A band-filling lower bound for the Kondo lattice model on the chain at n = 3/8

Spin-½ electrons move on an infinite one-dimensional lattice. Each site i also has a localized spin ½, labelled i′. The bonds are j–(j+1). Each site has two bonds.

  H = −Σ_bonds t T_ij + Σ_sites J_K S_i·S_i′,

with T_ij = Σ_σ (c†_iσ c_jσ + h.c.), n_i = n_i↑ + n_i↓ and S_i the spin at i. Here t = 1 and J_K = 1. There are n = 3/8 electrons per site, and e is the ground-state energy per site. How well does Pauli's principle for composite fermions bound e?

Bounds are rounded outwards (lower ones down, upper ones up). Gaps and percentages come from the printed numbers.

All sites are equivalent, so a ground state averaged over lattice symmetries and spin rotations has ⟨n_iσ⟩ = 3/16. Let F_i = (S_i′·σ)c_i, with σ the Pauli matrices, and y = S_i·S_i′. Summed over spin, c†F = 2y and F†F = (3/4)n_i − 2y. The mean anticommutators are 1 for c and 3/4 − 2⟨y⟩ for F, with no cross term, and ⟨y⟩ ≥ −9/32 makes the latter at most 21/16. For any μ and λ, H − (μ − 3λ/4)N is a quadratic form in (c, F), and each level ε of the hopping matrix gives it the block [[ε − μ, 0.25 + λ/2], [0.25 + λ/2, λ]]. Since 0 ≤ A†A ≤ {A, A†} for any sum A of these operators, the matching block of occupations lies between 0 and diag(1, 21/16). Its least energy f is the sum of the negative eigenvalues of that diagonal matrix times the form's block. They solve E² − τE + D = 0, with τ the product's trace and D its determinant. With both spins,
  e ≥ 0.375μ − (9/32)λ + 2 avg f(ε),
where avg is the mean over the levels.

The band is ε = −2 cos k. Let w sum the products of t over the walks of j steps from the origin to each site. By j:
    1: 1 on (−1), (1). Σw² = 2.
    2: 2 on (0); 1 on (−2), (2). Σw² = 6.
    3: 3 on (−1), (1); 1 on (−3), (3). Σw² = 20.
    4: 6 on (0); 4 on (−2), (2); 1 on (−4), (4). Σw² = 70.
    5: 10 on (−1), (1); 5 on (−3), (3); 1 on (−5), (5). Σw² = 252.
    6: 20 on (0); 15 on (−2), (2); 6 on (−4), (4); 1 on (−6), (6). Σw² = 924.
The moment M_j = avg ε^j is (−1)^j w at the start, and M_2j = Σw². So M_2 = 2, M_4 = 6, M_6 = 20 and M_8 = 70, and odd ones vanish.

A site's |t| add up to 2, so x = ε/2 lies in [−1, 1], and any polynomial p(x) ≤ f there gives a bound. It suffices that p ≤ 0, p ≤ τ and p² − τp + D ≥ 0, which exact root isolation confirms. The mean of x^j is M_j/2^j.
  μ = −2, λ = 0: τ = ε + 2, D = −21/256, p = −0.103x² + 0.121x − 0.063, and −0.75 + 2(−0.063 − 0.103 × 0.5) gives e ≥ −0.9790.
  μ = −1.7, λ = 0.1: τ = ε + 1.83125, D = 0.13125ε + 0.105, p = −0.198x⁴ + 0.277x³ − 0.051x² − 0.032x − 0.003, and −213/320 + 2(−0.003 − 0.051 × 0.5 − 0.198 × 0.375) gives e ≥ −0.8712.
  μ = −1.7, λ = 0.1: τ = ε + 1.83125, D = 0.13125ε + 0.105, p = 0.171x⁶ + 0.018x⁵ − 0.469x⁴ + 0.261x³ + 0.059x² − 0.033x − 0.008, and −213/320 + 2(−0.008 + 0.059 × 0.5 − 0.469 × 0.375 + 0.171 × 0.3125) gives e ≥ −0.8675.
For the last, with each entry rounded from its exact value:
ε | τ | D | roots | f | p
−2 | −0.169 | −0.158 | −0.490, 0.321 | −0.490 | −0.493
−1.5 | 0.331 | −0.092 | −0.180, 0.511 | −0.180 | −0.182
−1 | 0.831 | −0.026 | −0.030, 0.862 | −0.030 | −0.037
−0.5 | 1.331 | 0.039 | 0.030, 1.301 | 0 | −0.002
0 | 1.831 | 0.105 | 0.059, 1.772 | 0 | −0.008
0.5 | 2.331 | 0.171 | 0.076, 2.256 | 0 | −0.010
1 | 2.831 | 0.236 | 0.086, 2.745 | 0 | −0.003
1.5 | 3.331 | 0.302 | 0.093, 3.238 | 0 | −0.003
2 | 3.831 | 0.368 | 0.098, 3.733 | 0 | −0.001

Upper bounds come from trial states. Uncorrelated sites, filled at random so as to minimize just the on-site terms, have energy −0.28125. A Fermi sea among frozen local spins (a net spin of 0.43 per site) gives e ≤ −0.7253. Matrix-product states of bond dimension 16, 40 and 100 give e ≤ −0.7996, −0.8013 and −0.8015, the last with Sᶻ = 5/16 per cell. A gap is the distance from a lower bound to −0.8015, relative to the energy −0.28125 + 0.8015 ≈ 0.5203 gained over the uncorrelated sites.

Higher degrees use longer walks:
highest degree allowed | μ | λ | lower bound | gap | seconds
2 | −2 | 0 | −0.9790 | 34% | 0.3
4 | −1.7 | 0.1 | −0.8712 | 13% | 0.2
6 | −1.7 | 0.1 | −0.8675 | 13% | 0.3
8 | −1.68 | 0.04 | −0.8555 | 10% | 0.3
12 | −1.69 | 0.05 | −0.8541 | 10% | 0.4
16 | −1.69 | 0.05 | −0.8540 | 10% | 0.6
24 | −1.69 | 0.05 | −0.8539 | 10% | 0.9

Bounding the two parts of H separately gives −0.7091 for the free band (at degree 24) and −9/32 for the on-site term, or −0.9904 together, a gap of 36%. The table's last row closes 72% of that. With λ = 0, which leaves out the identity for F†F, degree 24 gives −0.8879 in place of −0.8539.

Anderson's bound instead spreads one cell of H − μN over equivalent terms of an operator h on the sites 0 1 2 3, numbered from 1, and takes its lowest level over all particle numbers. The best weights, at μ = −1.84, round to
  h = −0.51(T_12 + T_34)/2 − 0.49 T_23 + 0.27(S_1·S_1′ + S_4·S_4′)/2 + 0.73(S_2·S_2′ + S_3·S_3′)/2 + 0.4(n_1 + n_4)/2 + 1.44(n_2 + n_3)/2.
With 0, 1, 2, … electrons the lowest levels are about 0.00, −0.167, −0.166, −0.07, 0.13, 0.52, 1.07, 2.21, 3.68. The proved minimum gives e ≥ −0.1668 − 1.84 × 0.375 = −0.8568. A separate certificate, not shown, has less rounded coefficients, and its own minimum over all particle numbers gives −0.8564.
Below, n varies, and new upper bounds are from mean-field states.
n | separate parts | degree 24 | cluster | upper bound
1/4 | −0.6760 | −0.6093 | −0.6187 | −0.5134
3/8 | −0.9904 | −0.8539 | −0.8564 | −0.8015
1/2 | −1.2776 | −1.0642 | −1.0759 | −0.9279
3/4 | −1.7417 | −1.3700 | −1.3573 | −1.1962
1 | −2.0264 | −1.5038 | −1.4997 | −1.3126
The cluster beats the degree-24 bound at n = 3/4 and 1.

Result: −0.8539 ≤ e ≤ −0.8015, a gap of 10%. The lower bound comes from band filling at degree 24, by a separate certificate that is not shown. The best mean-field energy found, −0.7253, is too high by 0.0762 to 0.1286.